The best shape of cluster for the Hubbard model on the zigzag ladder at n = 4/5

Spin-½ electrons move on an infinite one-dimensional lattice. The bonds are of two types:
  α (first neighbours): j–(j+1), with t = 1
  β (second neighbours): j–(j+2), with t = −0.5
Each site has four bonds.

  H = −Σ_bonds t T_ij + Σ_sites U d_i,

with T_ij = Σ_σ (c†_iσ c_jσ + h.c.), n_i = n_i↑ + n_i↓ and d_i = n_i↑ n_i↓. Here U = 10. There are n = 4/5 electrons per site, and e is the ground-state energy per site.

Which of these clusters of five sites gives the highest lower bound on e?
  (a) 0 1 3 5 7
  (b) 0 2 3 5 7
  (c) 0 1 3 5 6
  (d) 0 1 3 4 6
  (e) 0 1 2 4 6
  (f) 0 2 3 4 6
  (g) 0 1 2 4 5
  (h) 0 1 2 3 5
  (i) 0 1 2 3 4

Bounds are rounded outwards (lower ones down, upper ones up), and a tiny safety margin can shift even round values. Gaps come from the printed numbers.

Averaging a ground state over the lattice's symmetries keeps its energy and gives equivalent terms equal means. So if a cluster operator h has the same total coefficient, for each type of term, as one cell of H − μ Σ n_i, then e − 0.8μ = ⟨h⟩, which is at least the lowest level λ of h over all sectors of particle number and Sᶻ. Each bound has its own best μ, and a cluster's means refer to a mixture of the lowest states of h with the right density. A cell has one α bond and one β bond, so with the sites numbered as listed, equal weights are:
cluster | bonds | shape | weight of a bond (α, β) | of a site
(a) | α 12, β 23 34 45 | path | 1, 1/3 | 1/5
(b) | α 23, β 12 34 45 | path | 1, 1/3 | 1/5
(c) | α 12 45, β 23 34 | path | 1/2, 1/2 | 1/5
(d) | α 12 34, β 23 45 | path | 1/2, 1/2 | 1/5
(e) | α 12 23, β 13 34 45 | triangle, two dangling sites | 1/2, 1/3 | 1/5
(f) | α 23 34, β 12 24 45 | triangle, two dangling sites | 1/2, 1/3 | 1/5
(g) | α 12 23 45, β 13 34 | triangle, two dangling sites | 1/3, 1/2 | 1/5
(h) | α 12 23 34, β 13 24 45 | two triangles, one dangling site | 1/3, 1/3 | 1/5
(i) | α 12 23 34 45, β 13 24 35 | three triangles | 1/4, 1/3 | 1/5

Upper bounds come from trial states. Uncorrelated sites, filled at random so as to minimize just the on-site terms, have energy 0. A Hartree–Fock state (local spins up to 0.40, a net spin of 0.40 per site) gives e ≤ −0.5255. Matrix-product states of bond dimension 16, 40 and 100 give e ≤ −0.5615, −0.5663 and −0.5675. A gap is the distance from a lower bound to −0.5675, relative to the energy 0.5675 gained over the uncorrelated sites.

Each bound is at its best μ. N lists the particle numbers in one optimal mixture, with uncertified probabilities.
cluster | equal weights | optimized weights | gap | N | seconds
(a) | −1.5400 | −1.2173 | 115% | 3 (0.045), 4 (0.910), 5 (0.045) | 0.3
(b) | −1.4683 | −1.1677 | 106% | 3 (0.04), 4 (0.92), 5 (0.04) | 0.4
(c) | −1.2509 | −1.2124 | 114% | 4 | 0.1
(d) | −1.2207 | −1.1216 | 98% | 3 (0.02), 4 (0.96), 5 (0.02) | 0.3
(e) | −0.9699 | −0.7680 | 35% | 4 | 0.6
(f) | −0.9843 | −0.7676 | 35% | 3 (0.03), 4 (0.94), 5 (0.03) | 0.3
(g) | −0.9060 | −0.7678 | 35% | 4 | 0.4
(h) | −0.7985 | −0.6911 | 22% | 3 (0.05), 4 (0.90), 5 (0.05) | 0.4
(i) | −0.6987 | −0.6741 | 19% | 4 | 0.2

Cluster (i) is best either way. Here a cluster with more bonds always gives the better optimized bound. Reweighting helps (a) most, by 0.3227.

The weights of (a), at μ = 1.26, round to
  h = −T_12 + 0.4 T_23 + 0.1 T_34 + 3.66 d_1 + 4.95 d_2 + 1.2 d_3 + 0.2 d_4 − 0.01 d_5 − 0.34 n_1 − 0.53 n_2 − 0.36 n_3 − 0.03 n_4.
With 0, 1, 2, … electrons the lowest levels are about 0.00, −1.52, −2.15, −2.227, −2.227, −2.237, −2.229, −2.00, −1.10, 2.44, 7.48. The proved minimum gives e ≥ −2.2368 + 1.26 × 0.8 = −1.2288. A separate certificate, not shown, has less rounded coefficients, and its own minimum over all particle numbers gives −1.2173.

The weights of (h), at μ = 1.48, round to
  h = −0.22 T_12 − 0.53 T_23 − 0.25 T_34 + 0.21 T_13 + 0.24 T_24 + 0.05 T_45 + 1.19 d_1 + 3.43 d_2 + 3.52 d_3 + 1.78 d_4 + 0.08 d_5 − 0.14 n_1 − 0.55 n_2 − 0.56 n_3 − 0.23 n_4.
The levels are about 0.00, −1.09, −1.67, −1.874, −1.877, −1.871, −1.78, −0.78, 0.67, 3.49, 7.04. The proved minimum gives e ≥ −1.8767 + 1.48 × 0.8 = −0.6927. A separate certificate with less rounded coefficients gives −0.6911.

For (i), at μ = 1.6, h is the sum over rows of the coefficient times the average of the operators.
operators | equal share | mean at equal shares (uncertified) | optimized coefficient, rounded
T_ij on α bonds, total −1:
  T_12, T_45 | 1/2 | 0.72 | −0.39
  T_23, T_34 | 1/2 | 0.52 | −0.61
T_ij on β bonds, total 0.5:
  T_13, T_35 | 2/3 | −0.31 | 0.3
  T_24 | 1/3 | −0.58 | 0.2
d_i, total 10:
  d_1, d_5 | 2/5 | 0.01 | 1.93
  d_2, d_4 | 2/5 | 0.02 | 4.59
  d_3 | 1/5 | 0.004 | 3.48
n_i, total −1.6:
  n_1, n_5 | 2/5 | 0.86 | −0.32
  n_2, n_4 | 2/5 | 0.77 | −0.79
  n_3 | 1/5 | 0.74 | −0.49
The levels are about 0.00, −0.80, −1.47, −1.81, −1.954, −1.931, −1.18, −0.30, 1.31, 3.60, 6.80. The proved minimum gives e ≥ −1.9541 + 1.6 × 0.8 = −0.6741. Equal weights let ⟨T_13⟩ exceed ⟨T_24⟩ by 0.27, and the optimum brings both to about −0.60.

The gap 0.1066 of (i) splits among the terms of H by the difference of their uncertified means:
term | coefficient per site | mean in the bound | in the best trial state | part of the gap
T_ij on α bonds | −1 | 0.496 | 0.481 | 0.015
T_ij on β bonds | 0.5 | −0.596 | −0.353 | 0.122
d_i | 10 | 0.012 | 0.009 | −0.030

Two shapes can share H, each adding its own λ. Pairing (i) with (a), (b), (c), (d), (e), (f), (g) or (h) gains nothing at this precision.

Result: −0.6741 ≤ e ≤ −0.5675, a gap of 19%. The lower bound comes from cluster (i), as worked above. The best mean-field energy found, −0.5255, is too high by 0.0420 to 0.1486.

With U set to zero, the optimized bounds become (a) −2.1177, (b) −2.0448, (c) −2.1177, (d) −1.9751, (e) −1.2001, (f) −1.2001, (g) −1.2001, (h) −1.1903 and (i) −1.1491, so the lead is unchanged.